Ising model on the square lattice, with J₁, J₄, J₅ and h

The infinite square lattice consists of the integer points (x, y), with metric R² = x² + y². Each site has a spin σ = ±1, and H = Σ J σᵢσⱼ − Σ h σᵢ, counting each pair once, with couplings labelled by symmetry class.

class | R² | example | pairs per site
1 | 1 | (0,0) to (1,0) | 2
4 | 5 | (0,0) to (2,1) | 4
5 | 8 | (0,0) to (2,2) | 2

Bound the ground-state energy per site, E₀, for (J₁, J₄, J₅, h) = (4, −1, 1, 1), (−5, 5, 3, 1), (−12, 9, 3, 47), (8, −1, 1, 22), (3, 1, 1, 18), (−5, −1, 1, 2), (3, −1, 1, 10), (6, 1, 3, 11) and (20, 8, 18, 49).

With spatial averages M = ⟨σ⟩ and C = ⟨σᵢσⱼ⟩, the energy per site is E = 2J₁C₁ + 4J₄C₄ + 2J₅C₅ − hM. An inequality that holds in every state of a small cluster can be averaged over all the cluster's symmetry images. That makes it a linear constraint on these moments in any configuration, periodic or not. Below, a, b, c, … are the values on a cluster's sites, in order, and brackets give the classes of their pairs. Each step adds a constraint that the last optimum violates, and minimizes E again. The steps were picked from a wider search, with the final certificate known.

For (4, −1, 1, 1), E = −M + 8C₁ − 4C₄ + 2C₅. Term by term, E ≥ −15 at the moments (M, C₁, C₄, C₅) = (1, −1, 1, −1).
On the pair a (0,0), b (1,0) [in class 1], L₁ = ⟨(1−a)(1−b)⟩ = 1 − 2M + C₁ ≥ 0. It was −2 at the last optimum; now linear programming gives E ≥ −14 at (0, −1, 1, −1).
On the 4-site cluster a (−1,−1), b (0,0), c (1,0), d (0,1) [bc, bd in class 1; ab, cd in a further class 2, with R² = 2; ac, ad in 4], ⟨(b+c+d−a+1)²⟩ = 5 + 4M + 4C₁ − 4C₄ ≥ 1, as the sum is odd, so L₂ = 1 + M + C₁ − C₄ ≥ 0. It was −1; now E ≥ −10 at (0, −1, 0, −1).
On (0,0), (1,0), (2,2) [ab in 1; bc in 4; ac in 5], (a+b+c)² ≥ 1 gives L₃ = 1 + C₁ + C₄ + C₅ ≥ 0. It was −1; now E ≥ −47/5 at (1/5, −3/5, 3/5, −1).
On the sites of L₂, ⟨(b+c+d−a−1)²⟩ = 5 − 4M + 4C₁ − 4C₄ ≥ 1, so L₄ = 1 − M + C₁ − C₄ ≥ 0. It was −2/5; now E ≥ −8 at (0, −1, 0, 0).
The certificate is E + 8 = (5/2)L₂ + 2L₃ + (7/2)L₄, in which no term is negative. From above, a search of periodic cells suggests σ = −1 only where 2x + y ≡ 0, 1 mod 4 (4-site cell). Per cell 6 of 8, 4 of 16 and 8 of 8 pairs are antiparallel, and the moments are (0, −1/2, 1/2, −1), so E₀ = −8.
Relative to the ordering energy (a uniformly random configuration’s energy minus this one’s), 8, the gap went 88%, 75%, 25%, 18%, 0, and dropping one constraint reopens it to 63% (L₂), 25% (L₃) or 18% (L₄). The simpler choice of σ = −1 only where x − y ≡ 0 mod 3 (3-site cell) has moments (1/3, −1/3, 1/3, 1/3), so the certificate's nonzero terms are L₂ = 2/3 and L₃ = 4/3, and it lies (5/2)·(2/3) + 2·(4/3) = 13/3 above the lower bound.

For (−5, 5, 3, 1), E = −M − 10C₁ + 20C₄ + 6C₅. With L₁ to L₄, E ≥ −37 at (1, 1, −1, −1).
On (0,0), (2,1) [in class 4], L₅ = ⟨(1−a)(1−b)⟩ = 1 − 2M + C₄ ≥ 0. It was −2; now E ≥ −36 at (0, 1, −1, −1).
On the sites of L₂, ⟨(a−b+c+d+1)²⟩ = 5 + 4M − 4C₁ + 4C₄ ≥ 1, so L₆ = 1 + M − C₁ + C₄ ≥ 0. It was −1; now E ≥ −121/5 at (1/5, 3/5, −3/5, −1).
On the sites of L₂, ⟨(a−b+c+d−1)²⟩ = 5 − 4M − 4C₁ + 4C₄ ≥ 1, so L₇ = 1 − M − C₁ + C₄ ≥ 0. It was −2/5; now E ≥ −21 at (0, 1/2, −1/2, −1).
The certificate is E + 21 = 5L₃ + 7L₆ + 8L₇ + (1 + C₅). Take σ = −1 only where y ≡ 0, 1 mod 4 (4-site cell). Per cell 2 of 8, 12 of 16 and 8 of 8 pairs are antiparallel, which matches the optimum, so E₀ = −21.
Relative to the ordering energy, 21, the gap went 76%, 71%, 15%, 0, and dropping one constraint reopens it to 24% (L₃), 67% (L₆) or 15% (L₇). For general couplings the multipliers are J₁ + 2J₄ on L₃, (2J₄ − J₁ − h)/2 on L₆, (2J₄ + h − J₁)/2 on L₇ and 2J₅ − J₁ − 2J₄ on (1 + C₅). Varying h alone, the proof holds for −15 ≤ h ≤ 15.

For (−12, 9, 3, 47), E = −47M − 24C₁ + 36C₄ + 6C₅. With L₁ to L₇, E ≥ −125/3 at (1/3, 1/3, −1/3, −1).
On (0,0), (2,2) [in class 5], L₈ = ⟨(1−a)(1−b)⟩ = 1 − 2M + C₅ ≥ 0. It was −2/3; now E ≥ −197/5 at (1/5, 1/5, −3/5, −3/5).
On a (0,0), b (1,0), c (0,1), d (1,1), e (2,2), add these lines, whose means follow the arrows:
  d − (a + b + c) − 2e → −4M
  ab + ac − (bd + cd) → 0, in class 1
  4(be + ce) → 8C₄
  2ae → 2C₅
  3bc − ad − 2de → 0, in class 2
Over 2⁵ states the least sum is −6, so L₉ = 3 − 2M + 4C₄ + C₅ ≥ 0. It was −2/5; now E ≥ −155/4 at (1/4, 1/4, −1/2, −1/2).
On the square a (1,−1), b (−1,0), c (2,1), d (0,2) [ab, ac, bd, cd in 4; ad, bc in a further class 7, with R² = 10], ⟨(a+b+c+d−1)²⟩ = 5 − 8M + 8C₄ + 4C₇ ≥ 1, so 1 − 2M + 2C₄ + C₇ ≥ 0. On a (1,0), b (2,0), c (−1,1), d (0,1), e (0,2) [ab, cd, de in 1; ad, ce in 2; ac, ae, bd in 4; be in 5; bc in 7], ⟨(a−b+c−d+e)²⟩ = 5 − 6C₁ + 6C₄ − 2C₅ − 2C₇ ≥ 1, so 2 − 3C₁ + 3C₄ − C₅ − C₇ ≥ 0. Adding these two cancels C₇ and leaves L₁₀ = 3 − 2M − 3C₁ + 5C₄ − C₅ ≥ 0. It was −1/4; now E ≥ −113/3 at (1/3, 1/3, −1/3, −1/3).
The certificate is E + 113/3 = (10/3)L₅ + 11L₇ + (31/3)L₈ + (13/3)L₁₀. Take σ = −1 only where y ≡ 0 mod 3 (3-site cell). Per cell 2 of 6, 8 of 12 and 4 of 6 pairs are antiparallel, which matches the optimum, so E₀ = −113/3.
Relative to the ordering energy, 113/3, the gap went 11%, 4.6%, 2.9%, 0, and dropping one constraint reopens it to 3.5% (L₅), 9.7% (L₇), 11% (L₈) or 2.9% (L₁₀). As C₅ = −1/3 − (4/3)L₅ − 2L₇ + (5/3)L₈ + (2/3)L₁₀, any configuration within ε of E₀ has −1/3 − (2/5)ε ≤ C₅ ≤ −1/3 + (5/31)ε.

For (8, −1, 1, 22), E = −22M + 16C₁ − 4C₄ + 2C₅. With L₁ to L₁₀, E ≥ −16 at (1/5, −3/5, 1/5, −3/5).
On the sites of L₉, add:
  −(a + b + c + d) → −4M
  ab + ac + bd + cd → 4C₁
  ae → C₅
  bc − de → 0, in class 2
Over 2⁵ states the least sum is −3, so L₁₁ = 3 − 4M + 4C₁ + C₅ ≥ 0. It was −4/5; now E ≥ −44/3 at (1/3, −1/3, 1/3, −1/3).
On a (0,0), b (1,0), c (2,0), d (0,1), e (1,1), f (2,1), g (0,2), add:
  −2g − 3f − 4(a + d) − 5(b + c + e) → −28M
  5(be + ef) + 4(ad + dg) + 3(bc + cf) + 2ab → 26C₁
  −2(af + bg) − 4fg → −8C₄
  2cg → 2C₅
  3bf + ce − 4eg → 0, in class 2
  2(ac + ag) − 4df → 0, in a further class 3, with R² = 4
Over 2⁷ states the least sum is −20, so L₁₂ = 10 − 14M + 13C₁ − 4C₄ + C₅ ≥ 0. It was −2/3; now E ≥ −14 at (2/5, −1/5, 2/5, −1/5).
The certificate is E + 14 = 3L₁ + L₈ + L₁₂. Take σ = −1 only where 3x + 2y ≡ 0, 1, 5, 6 mod 12 (12-site cell). Per cell 16 of 24, 20 of 48 and 16 of 24 pairs are antiparallel, and the moments are (1/3, −1/3, 1/6, −1/3), so E₀ = −14.
Relative to the ordering energy, 14, the gap went 14%, 4.8%, 0, and dropping one constraint reopens it to 6.8% (L₁), 7.1% (L₈) or 4.8% (L₁₂). The simpler choice of σ = −1 only where 2x − y ≡ 0, 3 mod 7 (7-site cell) has moments (3/7, −1/7, 3/7, −1/7), so the certificate's nonzero term is L₁₂ = 2/7, and it lies 2/7 above the lower bound.

For (3, 1, 1, 18), E = −18M + 6C₁ + 4C₄ + 2C₅. With L₁ to L₁₂, E ≥ −10 at (1/3, −1/3, −1/3, −1/3).
On a (1,0), b (2,0), c (0,1), d (1,1), e (0,2), add:
  −2(a + b + c + e) → −8M
  2(ab + ce) → 4C₁
  2(ae + bc) → 4C₄
  3be → 3C₅
  2ac − (bd + de) → 0, in class 2
Over 2⁵ states the least sum is −5, so L₁₃ = 5 − 8M + 4C₁ + 4C₄ + 3C₅ ≥ 0. It was −4/3; now E ≥ −66/7 at (3/7, −1/7, −1/7, −1/7).
On a (0,−1), b (1,−1), c (−1,0), d (2,0), e (−1,1), f (2,1), g (0,2), k (1,2), add:
  −2(a + b + c + d + e + f + g + k) → −16M
  ab + ce + df + gk → 4C₁
  ad + ae + bc + bf + cg + dk + ek + fg → 8C₄
  af + be + ck + dg → 4C₅
Over 2⁸ states the least sum is −8, so L₁₄ = 2 − 4M + C₁ + 2C₄ + C₅ ≥ 0. It was −2/7; now E ≥ −9 at (1/2, 0, 0, 0).
The certificate is E + 9 = (9/2)L₁ + L₅ + (1/2)L₈ + (3/2)L₁₄. Take σ = −1 only where 4x + y ≡ 0, 3 mod 8 (8-site cell). Per cell 8 of 16, 16 of 32 and 8 of 16 pairs are antiparallel, which matches the optimum, so E₀ = −9.
Relative to the ordering energy, 9, the gap went 11%, 4.8%, 0, and dropping one constraint reopens it to 13% (L₁), 3.7% (L₅), 11% (L₈) or 4.8% (L₁₄). For general couplings the multipliers are (4J₁ − 8J₄ − 4J₅ + h)/4 on L₁, (h − 4J₁ − 4J₅)/2 on L₅, (4J₅ + h − 4J₁ − 8J₄)/4 on L₈ and (4J₁ + 8J₄ + 4J₅ − h)/4 on L₁₄. Varying h alone, the proof holds for 16 ≤ h ≤ 24. Below 16 the structure is beaten by σ = −1 only where x + y ≡ 0 mod 2 (2-site √2×√2 cell), with moments (0, −1, −1, 1). Above 24 it is beaten by σ = +1 everywhere, with moments (1, 1, 1, 1).

For (−5, −1, 1, 2), E = −2M − 10C₁ − 4C₄ + 2C₅. With L₁ to L₁₄, E ≥ −16 at (0, 1, 1, −1).
On the sites of L₃, (a−b+c)² ≥ 1 gives L₁₅ = 1 − C₁ − C₄ + C₅ ≥ 0. It was −2; now E ≥ −14 at (1, 1, 1, 1).
The certificate is E + 14 = L₈ + L₁₅ + 9(1 − C₁) + 3(1 − C₄). Take σ = +1 everywhere. Per cell 0 of 2, 0 of 4 and 0 of 2 pairs are antiparallel, which matches the optimum, so E₀ = −14.
Relative to the ordering energy, 14, the gap went 14%, 0, and dropping one constraint reopens it to 14% (L₁₅). Dropping just L₈ costs nothing. For general couplings the multipliers are h/2 on L₈, (4J₅ − h)/2 on L₁₅, (h − 4J₁ − 4J₅)/2 on (1 − C₁) and (h − 8J₄ − 4J₅)/2 on (1 − C₄). Varying J₅ alone, the proof holds for 1/2 ≤ J₅ ≤ 5/2.

For (3, −1, 1, 10), E = −10M + 6C₁ − 4C₄ + 2C₅. With L₁ to L₁₅, E ≥ −36/5 at (2/5, −1/5, 2/5, −1/5).
On a (0,0), b (1,0), c (2,0), d (0,1), e (1,1), f (2,1), g (0,2), k (1,2), l (2,2), add:
  −4(b + d + f + k) − 5(a + c + g + l) − 8e → −44M
  4(be + de + ef + ek) + 3(ab + ad + bc + cf + dg + fl + gk + kl) → 40C₁
  −2(af + ak + bg + bl + cd + ck + dl + fg) → −16C₄
  2(al + cg) → 4C₅
  bd + bf + dk + fk − (ae + ce + eg + el) → 0, in class 2
  2(ac + ag + cl + gl) − 4(bk + df) → 0, in class 3
Over 2⁹ states the least sum is −32, so L₁₆ = 8 − 11M + 10C₁ − 4C₄ + C₅ ≥ 0. It was −1/5; now E ≥ −50/7 at (3/7, −1/7, 3/7, −1/7).
The certificate is E + 50/7 = (2/7)L₁ + (20/7)L₄ + (12/7)L₈ + (2/7)L₁₆. Take σ = −1 only where 2x − y ≡ 0, 3 mod 7 (7-site cell). Per cell 8 of 14, 8 of 28 and 8 of 14 pairs are antiparallel, which matches the optimum, so E₀ = −50/7.
Relative to the ordering energy, 50/7, the gap went 0.80%, 0, and dropping one constraint reopens it to 1.2% (L₁), 15% (L₄), 12% (L₈) or 0.80% (L₁₆). As C₄ = 3/7 + (1/7)L₁ − (11/7)L₄ − (1/7)L₈ + (1/7)L₁₆, any configuration within ε of E₀ has 3/7 − (11/20)ε ≤ C₄ ≤ 3/7 + (1/2)ε.

For (6, 1, 3, 11), E = −11M + 12C₁ + 4C₄ + 6C₅. With L₁ to L₁₆, E ≥ −53/5 at (1/5, −2/5, 0, −3/5).
On a (1,−1), b (2,−1), c (0,0), d (1,0), e (2,0), f (−1,1), g (0,1), k (1,1), l (−1,2), m (0,2), o (2,2), add:
  −(a + b + d + e + f + g + l + m) → −8M
  ab + ad + be + de + fg + fl + gm + lm → 8C₁
  ag + df + dm + eg → 4C₄
  af + bg + co + dl + em → 5C₅
  ae + fm − (ck + ko) → 0, in class 2
Over 2¹¹ states the least sum is −7, so L₁₇ = 7 − 8M + 8C₁ + 4C₄ + 5C₅ ≥ 0. It was −4/5; now E ≥ −10 at (0, −1, −1, 1).
The certificate is E + 10 = L₃ + (5/4)L₁₁ + (3/4)L₁₇. Take σ = −1 only where x + y ≡ 0 mod 2 (2-site √2×√2 cell). Per cell 4 of 4, 8 of 8 and 0 of 4 pairs are antiparallel, which matches the optimum, so E₀ = −10.
Relative to the ordering energy, 10, the gap went 6.0%, 0, and dropping one constraint reopens it to 2.5% (L₃), 3.8% (L₁₁) or 6.0% (L₁₇). The simpler choice of σ = +1 everywhere has moments (1, 1, 1, 1), so the certificate's nonzero terms are L₃ = 4, L₁₁ = 4 and L₁₇ = 16, and it lies 4 + (5/4)·4 + (3/4)·16 = 21 above the lower bound.

For (20, 8, 18, 49), E = −49M + 40C₁ + 32C₄ + 36C₅. With L₁ to L₁₇, E ≥ −229/5 at (1/5, −1/5, −1/5, −3/5).
On a (0,−2), b (1,−2), c (0,−1), d (1,−1), e (−2,0), f (−1,0), g (2,0), k (3,0), l (−2,1), m (−1,1), o (2,1), p (3,1), r (0,2), s (1,2), t (0,3), u (1,3), add:
  −(a + b + c + d + e + f + g + k + l + m + o + p + r + s + t + u) → −16M
  ab + ac + bd + cd + ef + el + fm + gk + go + kp + lm + op + rs + rt + su + tu → 16C₁
  af + bg + ce + cg + cm + df + dk + do + fr + gs + lr + ms + mt + or + ou + ps → 16C₄
  ae + ag + bf + bk + cl + co + dm + dp + er + fs + gr + ks + lt + mu + ot + pu → 16C₅
Over 2¹⁶ states the least sum is −16, so L₁₈ = 1 − M + C₁ + C₄ + C₅ ≥ 0. It was −1/5; now E ≥ −125/3 at (1/3, −1/3, 0, −1/3).
The certificate is E + 125/3 = (17/6)L₈ + (41/18)L₁₁ + (10/9)L₁₄ + (268/9)L₁₈. Take σ = −1 only where 3x + 2y ≡ 0, 1 mod 6 (6-site cell). Per cell 8 of 12, 12 of 24 and 8 of 12 pairs are antiparallel, which matches the optimum, so E₀ = −125/3.
Relative to the ordering energy, 125/3, the gap went 9.9%, 0, and dropping one constraint reopens it to 4.3% (L₈) or 9.9% (L₁₈). Dropping just L₁₁ or L₁₄ costs nothing. For general couplings the multipliers are (8J₅ + h − 4J₁ − 12J₄)/6 on L₈, (8J₁ − 12J₄ − 4J₅ + h)/18 on L₁₁, (12J₄ + 2h − 2J₁ − 8J₅)/9 on L₁₄ and (4J₁ + 12J₄ + 16J₅ − 4h)/9 on L₁₈. Varying h alone, the proof holds for 44 ≤ h ≤ 116. Below 44 the structure is beaten by σ = −1 only where 2x + y ≡ 0, 1 mod 4 (4-site cell), with moments (0, −1/2, 1/2, −1).

The searches whose results were kept took 3 s.